Bose–Hubbard model on the rhombic chain at filling 1/4

Each site of the infinite rhombic chain (each hub A is linked to the next through two B sites in parallel) holds any number of bosons, n = b†b. An A site (1/3 of all) has 4 neighbours, and a B site has 2 neighbours.
H = −Σ_⟨ij⟩ K_ij + Σ u_i, with K_ij = b_i†b_j + h.c. and u = 4n(n − 1).
Bound e, the lowest energy per site at mean density ⟨n⟩ = 1/4.

Bounds and percentage ranges are rounded outwards (lower ends down, upper ends up). Gaps and other percentages come from the printed numbers.

Anderson's bound writes H as a sum of overlapping cluster Hamiltonians h, each at least its lowest level. A chemical potential handles the density: replacing u by v = u + 2.83n shifts e by 0.7075. Each h conserves N = Σ n, so small N can be diagonalized (levels at or near the minimum are rounded down, to certified floors). For the tail of large N, h is bounded by a sum of one-site floors, since ±K_ij ≤ n_i + n_j.
A bond, from A to B, has h = −K₁₂ + ¼v₁ + ½v₂. On |0, 2⟩, |1, 1⟩, |2, 0⟩ it is [6.83, −√2, 0; −√2, 2.1225, −√2; 0, −√2, 3.415]. For N = 0…2 the lowest levels are 0, 0.0005, 0.965. For whole n the floor is n² − 1.2925n ≥ 0.6n − 0.8925 on A and 2n² − 1.585n ≥ 0.6n − 0.185 on B, so h ≥ 0.6N − 1.0775, which is at least 0.1225 from N = 2 on. So e ≥ −0.7075 + 4/3 × 0 ≥ −0.708.

For the star of bonds around an A site, let h be u + 1.76n at the centre, plus the mean of 2u + 3.52n − 4K over its 4 neighbours. For N = 0…5 the lowest levels are 0, −0.728, −0.7305, −0.268, 0.677, 2.392. For whole n the floor is 4n² − 6.24n ≥ 3n − 5.24 on the centre and 2n² − 2.12n ≥ 3n − 3.12 on each of 4 tips, so h ≥ 3N − 17.72, which is at least 0.28 from N = 6 on. The stars add up to H with u replaced by u + 1.76n, so e ≥ −0.44 + 1/3 × (−0.7305) ≥ −0.684.

Trial states bound e from above. The best Gutzwiller product of one-site states that was found has probabilities P(0), P(1), … ≈ 0.674, 0.314, 0.012, <0.001, … with |⟨b⟩| = 0.55 on A, and 0.798, 0.199, 0.003, <0.001, … with |⟨b⟩| = 0.44 on B. From its unrounded amplitudes, on-site energy 0.051 and hopping −0.637 give e ≤ −0.586. Products of clusters of 2 and 1 sites, holding 1/4 of the bonds, give −0.591. Matrix-product states of bond dimension 2, 4, 8 and 12 give −0.620, −0.627, −0.628 and −0.628.

In the table, a cluster's bonds first have equal weights within a class, each with its share of its ends. Then each u, n and bond gets its own weight. The chemical potential is optimized for every entry. Sectors up to the listed N (lower for a row's smaller clusters) are certified one by one, on symmetric states, which hold the lowest level by Perron–Frobenius. A double star is a bond and every bond that touches it. 'With all neighbours' adds every adjacent site, and all bonds among them. A ball of radius 2 has the sites within two steps of one, and their bonds. An asterisk means that the tail's floor is reached, so a higher N could do better. Gaps from the reweighted bounds to −0.628 are relative to T = 0.656, the size of the hopping energy in the matrix-product state.
clusters | sites | N ≤ | states in the largest sector | e ≥ (equal) | e ≥ (reweighted) | gap | seconds
bonds | 2 | 24 | 25 | −0.708 | −0.708 | 12% | 0.07
4-rings | 4 | 5 | 20 | −0.685 | −0.685 | 8.7% | 0.03
stars | 5, 3 | 6 | 27 | −0.703 | −0.683 | 8.4% | 0.09
double stars | 6 | 7 | 250 | −0.660 | −0.655 | 4.1% | 0.2
bonds with all neighbours | 6 | 7 | 308 | −0.655 | −0.653 | 3.8% | 0.3
4-rings with all neighbours | 8 | 8 | 878 | −0.655 | −0.649 | 3.2% | 0.2
balls of radius 2 | 7, 8 | 8 | 878 | −0.655 | −0.649* | 3.2% | 0.4

Once averaged over the lattice's symmetries, a state has the same ⟨n⟩, ⟨u⟩ and ⟨K⟩ throughout each class, and reweighting exploits that. The optimum of the equally weighted 4-rings with all neighbours has these uncertified averages:
part | averages | its best share of the class's u or K
α: 2 A sites of degree 4 | ⟨n⟩ = 0.37, ⟨u⟩ = 0.036 | 1.00
β: 2 B sites of degree 2 | ⟨n⟩ = 0.18, ⟨u⟩ = 0.012 | 0.75
γ: 4 B sites of degree 1 | ⟨n⟩ = 0.21, ⟨u⟩ = 0.006 | 0.25
4 bonds α–β | ⟨K⟩ = 0.47 | 0.71
4 bonds α–γ | ⟨K⟩ = 0.54 | 0.29
After reweighting, ⟨u⟩ = 0.046 on A sites, ⟨u⟩ = 0.011 on B sites and ⟨K⟩ = 0.50 on bonds. Leaving the weights of n, of u or of the bonds unoptimized gives −0.653, −0.650 or −0.654. With all weights free, also making equivalent sites agree on every P(n) up to n = 4 adds nothing visible. At the reweighted optimum (−0.649) the 8-site cluster has N = 1 and 2 with weights 0.11 and 0.89. Thus −0.649 ≤ e ≤ −0.628, and the Gutzwiller bound is too high by 6.4% to 9.7% of T.

With the hopping scaled by s, using reweighted 4-rings with all neighbours:
s | e ≥ | Gutzwiller e ≤ | its largest |⟨b⟩|
1/4 | −0.157 | −0.133 | 0.50
1/2 | −0.318 | −0.277 | 0.52
3/4 | −0.482 | −0.429 | 0.54
5/4 | −0.818 | −0.747 | 0.56
3/2 | −0.988 | −0.911 | 0.57
2 | −1.331 | −1.245 | 0.58
As e is concave in s, the true hopping energy at s = 1 is at least (−1.331 + 0.628)/1 = −0.703 and at most (−0.628 + 0.157)/0.75 = −0.628.